Bounds without integrals for a linear rotor in an axial field

(a) A linear rotor has H = L² + V with V = cos θ + 10 cos²θ, in units of its rotational constant. E₀ is its lowest energy. Enclose E₀ between the extremes of local energies.
(b) As in (a), with V = 2 cos θ + 10 cos²θ.

Bounds are rounded outwards (lower ones down, upper ones up). Gaps and percentages come from the rounded numbers as printed.

(a) The ground state has no node, so work among functions of θ alone. Here ∇²ψ = ψ″ + ψ′ cot θ, with weight sin θ. With c = cos θ ∈ [−1, 1], V = 10c² + c.

The positive function φ = exp(−∫W dθ) has the local energy U = Hφ/φ = V + div W − W², where div W = W′ + W cot θ. Barta's inequality gives E₀ ≥ inf U. If φ has finite energy, its energy is an average of U, so E₀ ≤ sup U too.

With W = ac sin θ, U = a²c⁴ + (−a² + 3a + 10)c² + c − a, and inf U is largest near a = −2.00. For W = −2c sin θ,
  div W = 2 − 6c² and W² = 4c² − 4c⁴
  U = 4c⁴ + c + 2
  U − 27/16 = 4c⁴ + c + 5/16 = 4(c² − 1/8)² + (c + 1/2)² ≥ 0
so E₀ ≥ 27/16 > 1.68.

The same form can make sup U small instead. For W = −(15c/4) sin θ,
  div W = 15/4 − 45c²/4 and W² = 225c²/16 − 225c⁴/16
  U = 225c⁴/16 − 245c²/16 + c + 15/4
  4 − U = −225c⁴/16 + 245c²/16 − c + 1/4 = (c − 1/2)² + (225/16)c²(c + 1)(1 − c) + c²/4 ≥ 0
so E₀ ≤ 4. Here φ is smooth and bounded.

With W = (bc + a) sin θ, U = b²c⁴ + 2abc³ + (a² − b² + 3b + 10)c² + (−2ab + 2a + 1)c − a² − b, and inf U is largest near a = −0.174 and b = −2.20. For W = (−13c/6 − 1/6) sin θ,
  div W = −13c²/2 − c/3 + 13/6 and W² = −169c⁴/36 − 13c³/18 + 14c²/3 + 13c/18 + 1/36
  U = 169c⁴/36 + 13c³/18 − 7c²/6 − c/18 + 77/36
  U − 61/30 = (c + 2/5)²[(169/36)(c − 21/65)² + 17/900] + (17c/750 + 181/7500) ≥ 0
so E₀ ≥ 61/30 > 2.03.

The same form can make sup U small instead. For W = (−10c/3 − 1/2) sin θ,
  div W = −10c² − c + 10/3 and W² = −100c⁴/9 − 10c³/3 + 391c²/36 + 10c/3 + 1/4
  U = 100c⁴/9 + 10c³/3 − 391c²/36 − 10c/3 + 37/12
  10/3 − U = (100/9)(c + 1)(1 − c)(c + 3/20)² ≥ 0
so E₀ ≤ 10/3 < 3.34. Here φ is smooth and bounded.

So 2.03 ≤ E₀ ≤ 3.34, a gap of 57% of the zero-point energy (2.30). Numerically (uncertified) E₀ ≈ 2.272. On the same scale the lower bounds 1.68 and 2.03 miss it by 26% and 11%, and the upper bounds 4.00 and 3.34 by 75% and 46%.

(b) With c = cos θ ∈ [−1, 1], V = 10c² + 2c.

With W = ac sin θ, U = a²c⁴ + (−a² + 3a + 10)c² + 2c − a, and inf U is largest near a = −1.80. For W = −2c sin θ,
  div W = 2 − 6c² and W² = 4c² − 4c⁴
  U = 4c⁴ + 2c + 2
  U − 5/4 = 4c⁴ + 2c + 3/4 = (c + 1/2)²[4(c − 1/2)² + 2] ≥ 0
so E₀ ≥ 5/4 = 1.25.

The same form can make sup U small instead. For W = −(13c/3) sin θ,
  div W = 13/3 − 13c² and W² = 169c²/9 − 169c⁴/9
  U = 169c⁴/9 − 196c²/9 + 2c + 13/3
  14/3 − U = −169c⁴/9 + 196c²/9 − 2c + 1/3 = 3(c − 1/3)² + (169/9)c²(c + 1)(1 − c) ≥ 0
so E₀ ≤ 14/3 < 4.67. Here φ is smooth and bounded.

With W = (bc + a) sin θ, U = b²c⁴ + 2abc³ + (a² − b² + 3b + 10)c² + (−2ab + 2a + 2)c − a² − b, and inf U is largest near a = −0.347 and b = −2.19. For W = (−25c/12 − 1/3) sin θ,
  div W = −25c²/4 − 2c/3 + 25/12 and W² = −625c⁴/144 − 25c³/18 + 203c²/48 + 25c/18 + 1/9
  U = 625c⁴/144 + 25c³/18 − 23c²/48 − c/18 + 71/36
  U − 23/12 = (c + 2/5)²[(625/144)(c − 6/25)² + 7/72] + 7c²/48 ≥ 0
so E₀ ≥ 23/12 > 1.91.

The same form can make sup U small instead. For W = (−10c/3 − 1) sin θ,
  div W = −10c² − 2c + 10/3 and W² = −100c⁴/9 − 20c³/3 + 91c²/9 + 20c/3 + 1
  U = 100c⁴/9 + 20c³/3 − 91c²/9 − 20c/3 + 7/3
  10/3 − U = −100c⁴/9 − 20c³/3 + 91c²/9 + 20c/3 + 1 = (100/9)(c + 1)(1 − c)(c + 3/10)² ≥ 0
so E₀ ≤ 10/3 < 3.34. Here φ is smooth and bounded.

So 1.91 ≤ E₀ ≤ 3.34, a gap of 63% of the zero-point energy (2.28). Numerically (uncertified) E₀ ≈ 2.175. On the same scale the lower bounds 1.25 and 1.91 miss it by 41% and 12%, and the upper bounds 4.67 and 3.34 by 109% and 51%.